Beyond T2 with three-electron density matrices: HNP⁺ with P–N–H at 135°, (6e, 5o)

The model geometry is linear, with these bond lengths in Å: P–N 1.46; N–H 1.02. From there the angle P–N–H is set to 135°. H is the Coulomb Hamiltonian of 6 electrons in the 5 natural orbitals of a ¹A′ CASSCF/cc-pVDZ solution, with 8 inner orbitals (7 a′, 1 a″) kept full. This finite model is defined by its integrals in double precision, and its lower bounds say nothing about the continuum.

Orbitals (Cs labels; main atomic weights):
1 (a′): on P; P 3s 67%, P 3p 23%
2 (a″): π(P–N); N 2p 64%, P 3p 34%
3 (a′): in-plane π(P–N); N 2p 63%, P 3p 28%
4 (a′): in-plane π*(P–N); P 3p 65%, N 2p 29%
5 (a″): π*(P–N); P 3p 61%, N 2p 36%

The determinant Φ with occupations |22200⟩ lies at −395.4429 hartree. E is H's lowest singlet eigenvalue, in millihartree (mEh) from there, and −E will be called the correlation energy. How much of the gap that the two-electron conditions leave do the four three-electron conditions close, and which of them matter?

Energy bounds are rounded outwards (lower ones down, upper ones up). The gaps and percentages that follow come from the printed numbers, and are rounded up where marked ≤.

⟨H⟩ is linear in the one- and two-electron density matrices (the moments), so its minimum under conditions that every state obeys is a lower bound, here certified in interval arithmetic. The minimizing moments are called the optimum. With annihilators a, occupations n = a†a and their total N, ⟨B†B⟩ ≥ 0 for any linear combination B of monomials aa (D), a†a† (Q) or a†a (G). For aaa (T1) or a†aa (T2), the three-electron terms cancel in ⟨B†B + BB†⟩ ≥ 0. The moments are spin-invariant, and obey the sum rules ⟨X(N − 6)⟩ = ⟨XS_z⟩ = 0 for X = 1 or a†a.

Full CI (28 ¹A′ functions) gives a state Ψ with the leading weights |22200⟩ 0.923, |21111⟩ 0.026, |22020⟩ 0.022, |20202⟩ 0.021, |02220⟩ 0.0019, |20022⟩ 0.0019. Ψ proves E ≤ −86.5758 and is numerically exact, so a lower bound's gap to that is its own slack. With two-electron moments alone:
conditions | E ≥ | gap | gap over −E | seconds
DQG | −91.20 | 4.6242 | 5.3% | 0.05
DQG+T1 | −89.51 | 2.9342 | 3.4% | 0.08
DQG+T1+T2 | −87.501 | 0.9252 | 1.1% | 0.3

T1 and T2 each ask only that a sum of two squares be positive. With three-electron moments as further unknowns, each square can be held positive alone: ⟨B†B⟩ ≥ 0 for B of type aaa (D3) and a†a†a† (Q3), which add up to T1, and a†aa (E3) and a†a†a (F3), which add up to T2. The sum rules, now also with X = a†a†aa, tie the 20 electron triples to the 15 pairs. The unknowns grow from 106 to 557, and the new conditions are matrices of these sizes, by spatial symmetry.
operators | a′ | a″
D3, Q3, spin 1/2 | 20 | 20
D3, Q3, spin 3/2 | 4 | 6
E3, F3, spin 1/2 | 63 | 62
E3, F3, spin 3/2 | 24 | 26

Each line below adds some of them to DQG+T1+T2. An eigenvalue is the least value of a condition's mean square over B with coefficients of norm 1, and the last column has those below −10⁻⁵ of the conditions left out, at the optimum found. That optimum is uncertified. Its three-electron moments do not enter ⟨H⟩ and need not be unique, so one violated inequality can sometimes be mended at no cost, even where the whole condition cannot.
added | E ≥ | gap over −E | share of the DQG+T1+T2 gap closed | seconds | eigenvalues
D3 and Q3 | −87.426 | 0.98% | 8.1% | 0.6 | E3 −0.0041, F3 −0.0044
E3 | −86.6042 | 0.033% | 97% | 0.8 | Q3 −0.00037, F3 −0.00059
F3 | −86.5759 | ≤ 0.00012% | 99.99% | 0.6 | –
E3 and F3 | −86.5759 | ≤ 0.00012% | 99.99% | 0.7 | –
all four | −86.5759 | ≤ 0.00012% | 99.99% | 0.8 | –

With D3 and Q3, the optimum violates F3, for example on orbitals 2 [π(P–N)], 3 [in-plane π(P–N)], 4 [in-plane π*(P–N)] and 5 [π*(P–N)]. Take B₁ = a†₄↑a†₅↓a₂↓, B₂ = a†₄↑a†₅↑a₂↑ and B₃ = a†₃↓a†₄↑a₄↓.
rounded mean of | Ψ | optimum
B₁†B₁ = n₂↓(1−n₄↑)(1−n₅↓) = n₂↓ − n₂↓n₄↑ − n₂↓n₅↓ + n₂↓n₄↑n₅↓ | 0.93145 | 0.92944
B₂†B₂ = n₂↑(1−n₄↑)(1−n₅↑) | 0.92622 | 0.92404
B₃†B₃ = (1−n₃↓)(1−n₄↑)n₄↓ | 0.01184 | 0.01205
B₁†B₂ = −(1−n₄↑)a†₂↓a†₅↑a₅↓a₂↑ | 0.00530 | 0.00492
B₁†B₃ = (1−n₄↑)a†₂↓a†₃↓a₅↓a₄↓ | −0.05449 | −0.05725
B₂†B₃ = (1−n₄↑)a†₂↑a†₃↓a₅↑a₄↓ | −0.08844 | −0.09089
For B = B₁ + 2B₂ + 19B₃, the last column gives ⟨B†B⟩ = 0.92944 + 4×0.92404 + 361×0.01205 + 4×0.00492 − 38×0.05725 − 76×0.09089 = −0.08781, against 0.13971 in Ψ. T2 lets this pass, because the optimum's ⟨BB†⟩ is about 4.1, which makes up for it. Imposing this 3×3 block alone gives E ≥ −87.387, closing 4.6% of the gap of that rung.

With E3, the optimum violates F3, for example on orbitals 1 [on P], 3 [in-plane π(P–N)] and 4 [in-plane π*(P–N)]. Take B₁ = a†₁↑a†₄↑a₃↓ and B₂ = a†₁↑a†₃↑a₃↓.
rounded mean of | Ψ | optimum
B₁†B₁ = (1−n₁↑)n₃↓(1−n₄↑) = n₃↓ − n₁↑n₃↓ − n₃↓n₄↑ + n₁↑n₃↓n₄↑ | 0.001775 | 0.001778
B₂†B₂ = (1−n₁↑)(1−n₃↑)n₃↓ | 0.000044 | 0.000010
B₁†B₂ = −(1−n₁↑)n₃↓a†₃↑a₄↑ | −0.000279 | −0.000276
In the last column the cross term's size exceeds the Cauchy–Schwarz limit √(0.001778×0.000010) = 0.000133. For B = B₁ + 5B₂, ⟨B†B⟩ = 0.001778 + 25×0.000010 − 10×0.000276 = −0.000732, against 0.000085 in Ψ. T2 lets this pass, because the optimum's ⟨BB†⟩ is about 0.33, which makes up for it. Imposing this 2×2 block alone gives E ≥ −86.6033, closing 3.2% of the gap of that rung.

The optima can be compared with Ψ. In this selection, n with no arrow counts both spins, and S is an orbital's spin.
rounded mean of | Ψ | all four | DQG+T1+T2 | DQG
n₁ | 1.992 | 1.992 | 1.991 | 1.987
n₂ | 1.926 | 1.926 | 1.923 | 1.917
n₃ | 1.923 | 1.923 | 1.921 | 1.915
n₄ | 0.081 | 0.081 | 0.083 | 0.092
n₅ | 0.078 | 0.078 | 0.082 | 0.089
a†₄↑a†₄↓a₃↓a₃↑ | −0.150 | −0.150 | −0.150 | −0.159
a†₅↑a†₅↓a₂↓a₂↑ | −0.146 | −0.146 | −0.148 | −0.155
a†₄↑a†₄↓a₁↓a₁↑ | −0.043 | −0.043 | −0.044 | −0.053
S₂·S₅ | −0.016 | −0.016 | −0.016 | −0.017
S₃·S₄ | −0.016 | −0.016 | −0.016 | −0.016

So −86.5759 ≤ E ≤ −86.5758. The three-electron conditions close the gap to 0.0001 mEh, for 2.7 times the run time.